A one-dimensional mixture of four Bose gases with contact repulsion

Spinless particles fill an infinite line, with ħ = 1, total density 1 and pair potentials λc δ(x − x′). We bound the ground-state energy per particle, E, at λ = 0.02, 0.1, 0.5 and 10.

Species | Density | Mass | c with A | c with B | c with C | c with D
A (boson) | 0.1 | 1 | 8 | 1 | 0 | 3
B (boson) | 0.3 | 1 | 1 | 4 | 4 | 3
C (boson) | 0.2 | 1 | 0 | 4 | 4 | 3
D (boson) | 0.4 | 1 | 3 | 3 | 3 | 3

Bounds on E and e(γ) are rounded outwards (lower ones down, upper ones up). Gaps come from the printed numbers.

A Lieb–Liniger gas of density n, inverse mass μ and coupling g has the energy density μn³e(γ)/2, with γ = g/(μn). Here e rises from γ at weak coupling to π²/3, and is enclosed from its integral equation, at the unrounded γ. The lowest state of any symmetry is bosonic, so this is a lower bound for any set of species that share μ and g. Split H into such pieces, where the μ's of those that hold a species add to at most its 1/mass, and the g's of those that hold a pair to at most its λc. The pieces' energies add to a lower bound.

λ | Piece | n | μ | g | γ | e(γ) ≥ | Energy
0.02 | BCD | 0.9 | 0.85 | 0.06 | 0.0784 | 0.069507 | 0.021535
0.02 | BC | 0.5 | 0.15 | 0.02 | 0.267 | 0.21280 | 0.001995
0.02 | A | 0.1 | 1 | 0.16 | 1.60 | 0.90235 | 0.000451
So E ≥ 0.02398. Unused coupling: AB 0.02, AD 0.06.
0.1 | BCD | 0.9 | 0.86 | 0.3 | 0.388 | 0.2948 | 0.09241
0.1 | BC | 0.5 | 0.139 | 0.1 | 1.44 | 0.8370 | 0.00727
0.1 | A | 0.1 | 1 | 0.8 | 8.00 | 2.146 | 0.00107
So E ≥ 0.1007. Unused coupling: AB 0.1, AD 0.3.
0.5 | BCD | 0.9 | 0.92 | 1.5 | 1.81 | 0.9829 | 0.3296
0.5 | BC | 0.5 | 0.0775 | 0.5 | 12.9 | 2.481 | 0.0120
0.5 | A | 0.1 | 1 | 4 | 40.0 | 2.984 | 0.0015
So E ≥ 0.343. Unused coupling: AB 0.5, AD 1.5.
10 | BCD | 0.9 | 1 | 30 | 33.3 | 2.929 | 1.0676
10 | A | 0.1 | 1 | 80 | 800 | 3.273 | 0.0016
So E ≥ 1.069. Unused coupling: AB 10, AD 30, BB 10, BC 10, CC 10.

From above, a group of species shares one Lieb–Liniger wavefunction, with μ averaged over its particles and g over its pairs. Groups that overlap are independent, and add the mean field λc n n′ for each two of their species. Separate domains divide the line; n is then the density inside one, and its energy is weighted by its share.

λ | Group | Domain (share) | n | μ | g | γ | e(γ) ≤ | Energy
0.02 | A | 1 (0.28) | 5/14 | 1 | 0.16 | 0.448 | 0.3337 | 0.002128
0.02 | C | 1 (0.28) | 5/7 | 1 | 0.08 | 0.112 | 0.09691 | 0.004944
0.02 | BD | 2 (0.72) | 35/36 | 1 | 78/1225 | 0.0655 | 0.05866 | 0.019406
So E ≤ 0.02648.
0.1 | A | 1 (0.27) | 10/27 | 1 | 0.8 | 2.16 | 1.1047 | 0.00758
0.1 | C | 1 (0.27) | 20/27 | 1 | 0.4 | 0.540 | 0.39030 | 0.02142
0.1 | BD | 2 (0.73) | 70/73 | 1 | 78/245 | 0.332 | 0.25792 | 0.08300
So E ≤ 0.1120.
0.5 | A | 1 (0.26) | 5/13 | 1 | 4 | 10.4 | 2.339 | 0.0173
0.5 | C | 1 (0.26) | 10/13 | 1 | 2 | 2.60 | 1.242 | 0.0735
0.5 | BD | 2 (0.74) | 35/37 | 1 | 78/49 | 1.68 | 0.9347 | 0.2927
So E ≤ 0.384.
10 | A | 1 (0.23) | 10/23 | 1 | 80 | 184 | 3.2196 | 0.0304
10 | C | 1 (0.23) | 20/23 | 1 | 40 | 46.0 | 3.0221 | 0.2285
10 | BD | 2 (0.77) | 10/11 | 1 | 1560/49 | 35.0 | 2.9453 | 0.8519
So E ≤ 1.111.

Method | λ = 0.02 | λ = 0.1 | λ = 0.5 | λ = 10
E ≥, pieces of one species (0.03 s per λ) | 0.00859 | 0.0322 | 0.086 | 0.157
E ≥, pieces of up to two species (0.08 s) | 0.01678 | 0.0683 | 0.216 | 0.529
E ≥, pieces of up to three species (0.1 s) | 0.02398 | 0.1007 | 0.343 | 1.069
E ≥, pieces of up to four species (0.1 s) | 0.02398 | 0.1007 | 0.343 | 1.069
E ≤, all independent | 0.02840 | 0.1314 | 0.582 | 10.058
E ≤, one group | 0.02751 | 0.1202 | 0.438 | 1.451
E ≤, all apart | 0.03442 | 0.1467 | 0.507 | 1.482
E ≤, best grouping | 0.02648 | 0.1120 | 0.384 | 1.111
best gap/upper bound | 9.4% | 10% | 11% | 3.8%